Whole electrons as constraints: triplet Tl₂ as its bond stretches, (6e, 8o)

The bond length is set to r = 3.14, 6.3, 7.8 and 10 Å. At each point H is the Coulomb Hamiltonian of 6 electrons in the 8 active orbitals of a ³B₃u CASSCF/def2-SVP (core potential on Tl) solution, with 18 inner orbitals (4 ag, 1 b₁g, 2 b₂g, 2 b₃g, 1 au, 4 b₁u, 2 b₂u, 2 b₃u) kept full. This finite model is defined by its integrals in double precision, and its lower bounds say nothing about the continuum.

The active orbitals are rotated to diagonalize their Löwdin population on one side of the bond, A (Tl1), assigned to A if that exceeds ½, and made natural within each side. At 10 Å, A has orbitals 1, 2, 3 and 4 of these (D2h labels; each is a mixture of the two symmetries shown):
1 (ag/b₁u): Tl1 6sσ
2 (b₂g/b₃u): Tl1 6pπ
3 (ag/b₁u): Tl1 6pσ
4 (b₃g/b₂u): Tl1 6pπ
5 (ag/b₁u): Tl2 6sσ
6 (b₂g/b₃u): Tl2 6pπ
7 (ag/b₁u): Tl2 6pσ
8 (b₃g/b₂u): Tl2 6pπ

E(r) is H's lowest triplet eigenvalue, in millihartree (mEh) from −343.081 hartree, and the stretching energy is E(10 Å) − E(3.14 Å). Do the density-matrix lower bounds share out fractions of an electron, and what does it buy to forbid that?

Energy bounds are rounded outwards (lower ones down, upper ones up). The gaps and percentages that follow come from the printed numbers.

⟨H⟩ is linear in the one- and two-electron density matrices (the moments), so its minimum under conditions that every state obeys is a lower bound, here certified in interval arithmetic. The minimizing moments are called the optimum. With annihilators a, occupations n = a†a and their total N, ⟨B†B⟩ ≥ 0 for any linear combination B of monomials aa (D), a†a† (Q) or a†a (G). For aaa (T1) or a†aa (T2), the three-electron terms cancel in ⟨B†B + BB†⟩ ≥ 0. T2′ is ⟨B†B + CC†⟩ ≥ 0, where C is of type a†aa and B adds single annihilators to it. The moments are averaged over the triplet (Ψ's below, too), and obey the sum rules ⟨S²⟩ = 2 and ⟨X(N − 6)⟩ = 0 for X = 1 or a†a.

A count K, meaning a sum of occupations with integer coefficients, has integer eigenvalues, so ⟨(K − j)(K − j − 1)⟩ ≥ 0 for every whole j. This cut is linear in the moments. It says that if ⟨K⟩ has the fractional part f, then K's variance is at least f(1 − f), where G only asks for 0.

Full CI gives a numerically exact trial state Ψ, and a stretching energy of 31.662 mEh. Each lower bound below is followed by its gap to the trial energy, as a share of that. N_A counts the active electrons on A, and is listed by its mean and variance (rounded and uncertified).
r | E ≤ | N_A in Ψ | E ≥ by DQG | its N_A | E ≥ by DQG+T1+T2′ | its N_A
3.14 Å | −0.219 | 3.000, 0.435 | −18.18 (57%) | 3.000, 0.368 | −1.103 (2.8%) | 3.000, 0.426
6.3 Å | 29.839 | 3.000, 0.012 | 24.37 (17%) | 3.000, 0.022 | 29.412 (1.3%) | 3.000, 0.012
7.8 Å | 31.116 | 3.000, 0.001 | 26.19 (16%) | 3.000, 0.007 | 30.731 (1.2%) | 3.000, 0.001
10 Å | 31.443 | 3.000, 0.000 | 26.65 (15%) | 3.000, 0.005 | 31.063 (1.2%) | 3.000, 0.000
At 10 Å neither optimum clearly breaks the cut for N_A, but other counts can still be too sharp.

At 10 Å, Ψ has the leading weights |20102100⟩ 0.481, |21002010⟩ 0.480, |20100102⟩ 0.0069, |00122100⟩ 0.0069 (digits are occupations), and the mean occupations 1.96, 0.51, 0.51, 0.03, 1.96, 0.51, 0.51, 0.03. The DQG optimum has 1.94, 0.51, 0.51, 0.04, 1.94, 0.51, 0.51, 0.04. Another triplet lies within 1 mEh of Ψ, so a difference in occupations need not be an error. A search over coefficients 0 and ±1 now adds, at first one at a time, cuts that are violated by over 0.001 (n with no arrow counts both spins). Each line describes the optimum under the cuts above it, only the first few are shown, and a sum marked ≈ was taken before rounding. From DQG, each line's cut is the best of up to six tried.

From DQG, where E ≥ 26.65:
K = n₁ + n₄ + n₅ + n₈ has the mean 1.944 + 0.036 + 1.944 + 0.036 ≈ 3.960 and, from its terms' variances and covariances, the variance 0.108 + 0.070 + 0.108 + 0.070 + 2(−0.069 − 0.003 − 0.038 − 0.038 + 0.039 − 0.069) ≈ 0.000, below 0.960×0.040 = 0.038 (in Ψ, 3.976 and 0.047). Imposing ⟨(K − 3)(K − 4)⟩ ≥ 0 gives E ≥ 26.72, with 1.5% of the gap closed.
K = n₁ + n₄ + n₅↓ − n₃ − n₇ has the mean 1.933 and the variance 0.027, below 0.933×0.067 = 0.063 (in Ψ, 1.956 and 0.102). Imposing ⟨(K − 1)(K − 2)⟩ ≥ 0 gains next to nothing.
K = n₁↑ + n₅↑ + n₈↑ has the mean 1.963 and the variance 0.017, below 0.963×0.037 = 0.036 (in Ψ, 1.974 and 0.026). Imposing ⟨(K − 1)(K − 2)⟩ ≥ 0 gives E ≥ 26.81, with 3.3% of the gap closed so far.
K = n₁↑ + n₄↓ + n₅↑ has the mean 1.963 and the variance 0.016, below 0.963×0.037 = 0.036 (in Ψ, 1.974 and 0.026). Imposing ⟨(K − 1)(K − 2)⟩ ≥ 0 gives E ≥ 26.93, with 5.8% of the gap closed so far.

From DQG+T1+T2′, where E ≥ 31.063:
K = n₁↑ + n₂ + n₄↑ has the mean 1.5028 and the variance 0.2466, below 0.5028×0.4972 = 0.2500 (in Ψ, 1.4995 and 0.2500). Imposing ⟨(K − 1)(K − 2)⟩ ≥ 0 gives E ≥ 31.107, with 12% of the gap closed.
K = n₅ + n₆ + n₇ + n₈ − n₁ − n₃ − n₄ has the mean 0.5334 and the variance 0.2397, below 0.5334×0.4666 = 0.2489 (in Ψ, 0.5054 and 0.2560). Imposing ⟨K(K − 1)⟩ ≥ 0 gives E ≥ 31.131, with 18% of the gap closed so far.

At 6.3 Å, the orbitals are 1 [Tl1 6sσ, ag/b₁u], 2 [Tl1 6pσ, ag/b₁u], 3 [Tl1 6pπ, b₂g/b₃u], 4 [Tl1 6pπ, b₃g/b₂u], 5 [Tl2 6sσ, ag/b₁u], 6 [Tl2 6pσ, ag/b₁u], 7 [Tl2 6pπ, b₂g/b₃u] and 8 [Tl2 6pπ, b₃g/b₂u], with the first 4 on A. Ψ has the leading weights |20102100⟩ 0.474, |21002010⟩ 0.474, |00122100⟩ 0.0069, |21000012⟩ 0.0069, and the mean occupations 1.96, 0.51, 0.51, 0.03, 1.96, 0.51, 0.51, 0.03. The DQG optimum has 1.94, 0.54, 0.48, 0.04, 1.94, 0.54, 0.48, 0.04.

From DQG, where E ≥ 24.37:
K = n₁ + n₃ + n₄ has the mean 1.943 + 0.482 + 0.036 ≈ 2.462 and, from its terms' variances and covariances, the variance 0.109 + 0.256 + 0.070 + 2(−0.031 − 0.070 − 0.006) ≈ 0.221, below 0.462×0.538 = 0.249 (in Ψ, 2.494 and 0.256). Imposing ⟨(K − 2)(K − 3)⟩ ≥ 0 gives E ≥ 24.50, with 2.4% of the gap closed.
K = n₁↑ + n₅↑ + n₈↑ − n₁↓ − n₃↑ has the mean 0.738 and the variance 0.161, below 0.738×0.262 = 0.193 (in Ψ, 0.741 and 0.195). Imposing ⟨K(K − 1)⟩ ≥ 0 gives E ≥ 24.65, with 5.1% of the gap closed so far.
K = n₁↑ + n₅↑ + n₈↑ − n₁↓ − n₂↑ has the mean 0.728 and the variance 0.172, below 0.728×0.272 = 0.198 (in Ψ, 0.741 and 0.196). Imposing ⟨K(K − 1)⟩ ≥ 0 gives E ≥ 24.75, with 6.9% of the gap closed so far.
K = n₁↑ + n₂↓ + n₄↑ + n₅↑ + n₆↓ − n₁↓ − n₄↓ − n₅↓ has the mean 0.513 and the variance 0.219, below 0.513×0.487 = 0.250 (in Ψ, 0.506 and 0.257). Imposing ⟨K(K − 1)⟩ ≥ 0 gives E ≥ 24.81, with 8.0% of the gap closed so far.
K = n₁↑ + n₃↓ + n₅↓ + n₇↑ + n₈↓ − n₁↓ − n₅↑ − n₈↑ has the mean 0.507 and the variance 0.204, below 0.507×0.493 = 0.250 (in Ψ, 0.506 and 0.256). Imposing ⟨K(K − 1)⟩ ≥ 0 gives E ≥ 24.86, with 9.0% of the gap closed so far.

From DQG+T1+T2′, where E ≥ 29.412:
K = n₁↑ + n₃ + n₄↑ has the mean 1.4959 and the variance 0.2463, below 0.4959×0.5041 = 0.2500 (in Ψ, 1.4999 and 0.2503). Imposing ⟨(K − 1)(K − 2)⟩ ≥ 0 gives E ≥ 29.493, with 19% of the gap closed.
K = n₅↑ + n₆ + n₈↑ has the mean 1.5003 and the variance 0.2464, below 0.5003×0.4997 = 0.2500 (in Ψ, 1.5002 and 0.2503). Imposing ⟨(K − 1)(K − 2)⟩ ≥ 0 gives E ≥ 29.554, with 33% of the gap closed so far.

The lower bounds after up to 113 such cuts each (at most 12 a round), with the share of each gap that the cut for N_A alone closes, and that all of them close (– if the search found none violated by over 0.001 at the start, or there was no gap):
r | DQG and cuts | N_A alone | all cuts | DQG+T1+T2′ and cuts | N_A alone | all cuts
3.14 Å | −18.00 (56%) | – | 1.0% | −1.103 (2.8%) | – | –
6.3 Å | 26.78 (9.7%) | – | 44% | 29.582 (0.81%) | – | 40%
7.8 Å | 29.213 (6.0%) | – | 61% | 31.087 (0.092%) | – | 92%
10 Å | 30.082 (4.3%) | – | 72% | 31.439 (0.013%) | – | 99%

At 10 Å, DQG with cuts (8.1 s, the whole search included) is still looser than DQG+T1+T2′ without (2.3 s). In this orbital space the stretching energy is at least 26.65 − (−0.219) = 26.869 mEh by DQG, and at least 31.439 − (−0.219) = 31.658 by DQG+T1+T2′ and cuts.